Anticommuting sets for six Majorana fermions with seven couplings

The γᵢ are Hermitian, with γᵢγⱼ + γⱼγᵢ = 2δᵢⱼ, and act on 8 states, of both fermion parities. A string is a Hermitian product such as iγ₁γ₂, and squares to 1. Enclose the lowest eigenvalue E₀ of
  (a) H = −iγ₁γ₂ − iγ₁γ₃ + iγ₂γ₆ + iγ₄γ₆ − γ₁γ₂γ₄γ₆ − γ₁γ₄γ₅γ₆ + γ₂γ₃γ₅γ₆
  (b) H = iγ₁γ₂ − 3iγ₁γ₃ + iγ₂γ₆ − 3iγ₄γ₆ + 2γ₁γ₂γ₄γ₆ − 3γ₁γ₄γ₅γ₆ + 2γ₂γ₃γ₅γ₆

Bounds are rounded outwards (lower ones down, upper ones up). Percentages come from the rounded numbers as printed.

(a) Giving each term its own lowest eigenvalue, E₀ ≥ −7. These terms anticommute:
  iγ₁γ₂ with iγ₁γ₃, iγ₂γ₆, γ₁γ₄γ₅γ₆, γ₂γ₃γ₅γ₆
  iγ₁γ₃ with γ₁γ₂γ₄γ₆, γ₁γ₄γ₅γ₆, γ₂γ₃γ₅γ₆
  iγ₂γ₆ with iγ₄γ₆, γ₁γ₄γ₅γ₆
  iγ₄γ₆ with γ₂γ₃γ₅γ₆
  γ₁γ₂γ₄γ₆ with γ₁γ₄γ₅γ₆
A sum Σ aP of mutually anticommuting strings squares to Σ a², so it is at least −√(Σ a²). Splitting the terms into such groups,
  −iγ₁γ₂ − iγ₁γ₃ + γ₂γ₃γ₅γ₆ ≥ −√(1 + 1 + 1) = −√3
  iγ₂γ₆ + iγ₄γ₆ ≥ −√(1 + 1) = −√2
  −γ₁γ₂γ₄γ₆ − γ₁γ₄γ₅γ₆ ≥ −√(1 + 1) = −√2
and E₀ ≥ −2√2 − √3 ≥ −4.5605.

Putting a = ⟨P⟩ gives Σ⟨P⟩² ≤ 1 on any such set. These inequalities can be added with weights, even where the sets overlap. The weighted sets
  3 × {iγ₂γ₆, iγ₄γ₆}
  4 × {iγ₁γ₂, iγ₁γ₃, γ₂γ₃γ₅γ₆}
  3 × {iγ₄γ₆, γ₂γ₃γ₅γ₆}
  4 × {iγ₁γ₂, iγ₂γ₆, γ₁γ₄γ₅γ₆}
  6 × {iγ₁γ₃, γ₁γ₂γ₄γ₆, γ₁γ₄γ₅γ₆}
add up to 8⟨iγ₁γ₂⟩² + 10⟨iγ₁γ₃⟩² + 7⟨iγ₂γ₆⟩² + 6⟨iγ₄γ₆⟩² + 6⟨γ₁γ₂γ₄γ₆⟩² + 10⟨γ₁γ₄γ₅γ₆⟩² + 7⟨γ₂γ₃γ₅γ₆⟩² ≤ 20. By Cauchy–Schwarz, with each squared coupling divided by its coefficient in that sum,
  ⟨H⟩² ≤ 20·(1/8 + 1/10 + 1/7 + 1/6 + 1/6 + 1/10 + 1/7) = 793/42,
so E₀ ≥ −4.3453.

For an upper bound, start from the state with iγ₁γ₄ = iγ₃γ₅ = iγ₂γ₆ = −1. With c = cos θ and s = sin θ, U = exp(iθG/2) has U†PU = cP + i·sPG if P anticommutes with G. Apply U in turn for
  G = iγ₁γ₆, c₁ = 21/29, s₁ = −20/29
  G = iγ₂γ₅, c₂ = 12/13, s₂ = −5/13
  G = γ₂γ₃γ₄γ₆, c₃ = 12/13, s₃ = 5/13
Only products of the fixed strings have nonzero means in the starting state, so ⟨iγ₁γ₂⟩ = −s₁c₂c₃ = 2880/4901, ⟨iγ₁γ₃⟩ = c₂s₃ = 60/169, ⟨iγ₂γ₆⟩ = −c₁c₂ = −252/377, ⟨iγ₄γ₆⟩ = s₁ = −20/29, ⟨γ₁γ₂γ₄γ₆⟩ = c₂c₃ = 144/169, ⟨γ₁γ₄γ₅γ₆⟩ = −s₂ = 5/13, ⟨γ₂γ₃γ₅γ₆⟩ = −c₁c₃ = −252/377. This gives ⟨H⟩ = −2880/4901 − 60/169 − 252/377 − 20/29 − 144/169 − 5/13 − 252/377 ≤ −4.2058.

Hence −4.3453 ≤ E₀ ≤ −4.2058, a gap of 3.3% of the trial energy's depth below the spectrum's mean (at 0). Numerically (uncertified) E₀ ≈ −4.2121, so the lower bound has 95% of the slack. In the numerical ground state the sets have Σ⟨P⟩² ≈ 0.93, 0.93, 0.93, 0.93, 1.00. Equality in the bound would need, among other things, ⟨iγ₁γ₃⟩ ≈ 0.46, ⟨γ₁γ₄γ₅γ₆⟩ ≈ 0.46 and ⟨iγ₄γ₆⟩ ≈ −0.77, where that state has 0.36, 0.36 and −0.71.

(b) Term by term, E₀ ≥ −15. Grouping the terms,
  iγ₁γ₂ + iγ₂γ₆ ≥ −√(1 + 1) = −√2
  −3iγ₁γ₃ + 2γ₁γ₂γ₄γ₆ − 3γ₁γ₄γ₅γ₆ ≥ −√(9 + 4 + 9) = −√22
  −3iγ₄γ₆ + 2γ₂γ₃γ₅γ₆ ≥ −√(9 + 4) = −√13
and E₀ ≥ −√2 − √13 − √22 ≥ −9.7102.

The weighted sets
  2 × {iγ₂γ₆, iγ₄γ₆}
  1 × {iγ₁γ₂, iγ₁γ₃, γ₂γ₃γ₅γ₆}
  4 × {iγ₄γ₆, γ₂γ₃γ₅γ₆}
  1 × {iγ₁γ₂, iγ₁γ₃, γ₁γ₄γ₅γ₆}
  1 × {iγ₁γ₂, iγ₂γ₆, γ₁γ₄γ₅γ₆}
  6 × {iγ₁γ₃, γ₁γ₂γ₄γ₆, γ₁γ₄γ₅γ₆}
add up to 3⟨iγ₁γ₂⟩² + 8⟨iγ₁γ₃⟩² + 3⟨iγ₂γ₆⟩² + 6⟨iγ₄γ₆⟩² + 6⟨γ₁γ₂γ₄γ₆⟩² + 8⟨γ₁γ₄γ₅γ₆⟩² + 5⟨γ₂γ₃γ₅γ₆⟩² ≤ 15. By Cauchy–Schwarz,
  ⟨H⟩² ≤ 15·(1/3 + 9/8 + 1/3 + 9/6 + 4/6 + 9/8 + 4/5) = 353/4,
so E₀ ≥ −√353/2 ≥ −9.3942.

For an upper bound, start from the uniform mixture with iγ₁γ₃ = iγ₄γ₆ = 1. Apply U in turn for
  G = γ₃γ₄γ₅γ₆, c₁ = 21/29, s₁ = 20/29
  G = γ₂γ₃γ₄γ₅, c₂ = 12/13, s₂ = −5/13
  G = iγ₂γ₃, c₃ = 12/13, s₃ = −5/13
Then ⟨iγ₁γ₂⟩ = −c₁c₂s₃ = 1260/4901, ⟨iγ₁γ₃⟩ = c₁c₂c₃ = 3024/4901, ⟨iγ₂γ₆⟩ = 0, ⟨iγ₄γ₆⟩ = c₂ = 12/13, ⟨γ₁γ₂γ₄γ₆⟩ = c₁s₃ = −105/377, ⟨γ₁γ₄γ₅γ₆⟩ = s₁ = 20/29, ⟨γ₂γ₃γ₅γ₆⟩ = s₂ = −5/13. This gives ⟨H⟩ = 1260/4901 − 3·(3024/4901) − 3·(12/13) + 2·(−105/377) − 3·(20/29) + 2·(−5/13) ≤ −7.7584.

Hence −9.3942 ≤ E₀ ≤ −7.7584, a gap of 21% of the trial energy's depth below the spectrum's mean (at 0). Numerically E₀ ≈ −8.2259, so the lower bound has 71% of the slack. In the ground state the sets have Σ⟨P⟩² ≈ 0.78, 0.71, 0.88, 0.84, 0.70, 0.96. Equality in the bound would need, among other things, ⟨iγ₁γ₂⟩ ≈ −0.53, ⟨γ₁γ₂γ₄γ₆⟩ ≈ −0.53 and ⟨γ₂γ₃γ₅γ₆⟩ ≈ −0.64, where that state has 0.21, −0.41 and −0.56.